The quadrupole moment Θ_xx of cyclopropenethione from energy bounds alone

Cyclopropenethione, C₃H₂S, is the planar ring C(S)–CH–CH, numbered 1 to 3 in that order, with S4 on C1. The ring atoms lie on a circle in the yz plane, with z pointing from its centre to C1 and numbers increasing from +z towards +y, and outside bonds are radial. Its bonds, and their symmetric copies, are C1–C2 = 1.43, C2–C3 = 1.34, C1–S4 = 1.62 and C–H = 1.09 Å. Ĥ is the Coulomb Hamiltonian of 4 π electrons (32 more are frozen) in 4 orbitals: π₁² π₂² of Hartree–Fock (RHF) in cc-pVDZ, and the 2 virtual π combinations closest to the STO-3G space. Its rounded integrals define a finite-basis problem, not the continuum one. Energies are in mEh, with totals counted from E(RHF) = −512.207 Eh. The Fock levels are π₁ −538, π₂ −335 (71% on S4), π₃ 221 (50% each on C2 and C3) and π₄ 227 (61% on C1). Percentages are uncertified weights of orbitals on atoms and, below, of vectors in excitations i → a of the RHF determinant (only the largest are listed).

ψ is the lowest of 12 ¹A₁ states (in C₂v), and A is the quadrupole moment Θ_xx, ½Σq(3x² − r²) over all charges q, about the centre of nuclear charge (in ea₀²). Operators are projected on these states. Enclose ⟨A⟩ in ψ from the concavity of the lowest energy of Ĥ + λA, using a sharp floor under the second level and these trial states, found anew at each λ in fixed orbitals: Ritz vectors in the Hartree–Fock determinant's Krylov spaces. Bounds are rounded outwards. Widths are taken from the printed bounds; other table entries, intermediate steps and diagnostics use unrounded values.

As exceptions, the worked example's bounds on ⟨A⟩, its δ, each λ* and ratios quoted in the text come from the printed numbers. The Ritz bound U is rounded up, and Temple's L down.

Shell by shell, RHF gives −7.834 (nuclei and frozen electrons) + 2×1.109 (π₁) + 2×1.430 (π₂) ≈ −2.76. A's spectrum lies between A₋ = −7.1 and A₊ = 6.5. With ψ as a trial state, the lowest ¹A₁ level of Ĥ + λ(A + 2.8) obeys E₀(λ) ≤ E₀(0) + λ(⟨A⟩ + 2.8). So ⟨A⟩ is enclosed by a Ritz bound U ≥ E₀(0) and Temple's L = E − σ²/(β − E) ≤ E₀(±λ), where E and σ are a trial state's mean energy and spread. β is the second level (at λ = 0, 86% π₂ → π₄) rounded down, and is proved by an untimed Cholesky factorization after lifting the lowest state. λ is in mEh per ea₀².

Krylov 2 (2 functions) has U = −28.39. At λ = 20, L = −30.144 − 44.765²/(296 + 30.144) ≈ −36.29, so ⟨A⟩ ≥ −2.8 + (−36.29 + 28.39)/20 ≈ −3.2. At λ = −20, L = −34.114 − 52.219²/(267 + 34.114) ≈ −43.17, so ⟨A⟩ ≤ −2.8 + (−28.39 + 43.17)/20 ≈ −2.0.
λ | E | σ | β | L | ⟨A⟩
−100 | −127.23 | 170 | 102 | −253.82 | ≤ −0.5
−50 | −56.91 | 88.4 | 215 | −85.63 | ≤ −1.6
−20 | −34.11 | 52.2 | 267 | −43.17 | ≤ −2.0
−10 | −30.30 | 44.6 | 279 | −36.75 | ≤ −1.9
−5 | −29.11 | 42.1 | 284 | −34.78 | ≤ −1.5
0 | −28.39 | 40.6 | 288 | −33.60 | –
5 | −28.14 | 40.1 | 291 | −33.19 | ≥ −3.8
10 | −28.35 | 40.7 | 293 | −33.51 | ≥ −3.4
20 | −30.14 | 44.8 | 296 | −36.29 | ≥ −3.2
50 | −45.95 | 71.7 | 292 | −61.18 | ≥ −3.5
100 | −101.90 | 135 | 253 | −153.63 | ≥ −4.1

Summed over excited states, the uncertified curvature −E₀″(0) is χ = 2×2.35²/508 (87% π₁ → π₄) + 2×0.506²/869 (49% π₁ π₂ → π₄²) + … ≈ 0.0228. If the uncertainty δ = U − L(0) = 5.21 and χ stayed constant, ±λ would give a width of 2δ/λ + χλ, which is least, 0.97, at λ* = √(10.42/0.0228) ≈ 21. Of the actual 1.2, rounding aside, about 40% comes from curvature, 38% from the errors of L and the rest from the error of U.

For each trial space, trying round λ in a range set by λ*, the excitation gap and A's spread, and with the width in units of 0.0736, the distance from RHF's −2.7564 to the uncertified true −2.6828:
trial | dimension | ms each | δ | λ* | best λ tried | lower | upper | width
RHF | 1 | <0.1 | 89 | 88 | ±50 | −5.8 | 1.3 | 96
Krylov 2 | 2 | 0.1 | 5.2 | 21 | ±20 | −3.2 | −2.0 | 16
Krylov 4 | 4 | 0.2 | 0.49 | 6.6 | ±5 | −2.84 | −2.52 | 4.3

From Krylov 2 to Krylov 4, δ shrinks 11-fold and the width 3.8-fold. Every interval contains the RHF value, −2.756, so the direction of the correlation shift is not decided. ⟨A⟩ is negative, as Krylov 2 is the first to prove. Of the uncertified shift, 0.074, changes of occupation (chiefly π₁ −0.042, π₂ −0.037, π₃ +0.047 and π₄ +0.032) supply 0.120. The other −0.046 is off-diagonal, A_pq times the density matrix, with its largest terms from π₂–π₄ (2×0.346×(−0.0705) ≈ −0.049), π₁–π₄ (2×1.86×0.00785 ≈ 0.029) and π₁–π₂ (2×1.16×(−0.0113) ≈ −0.026).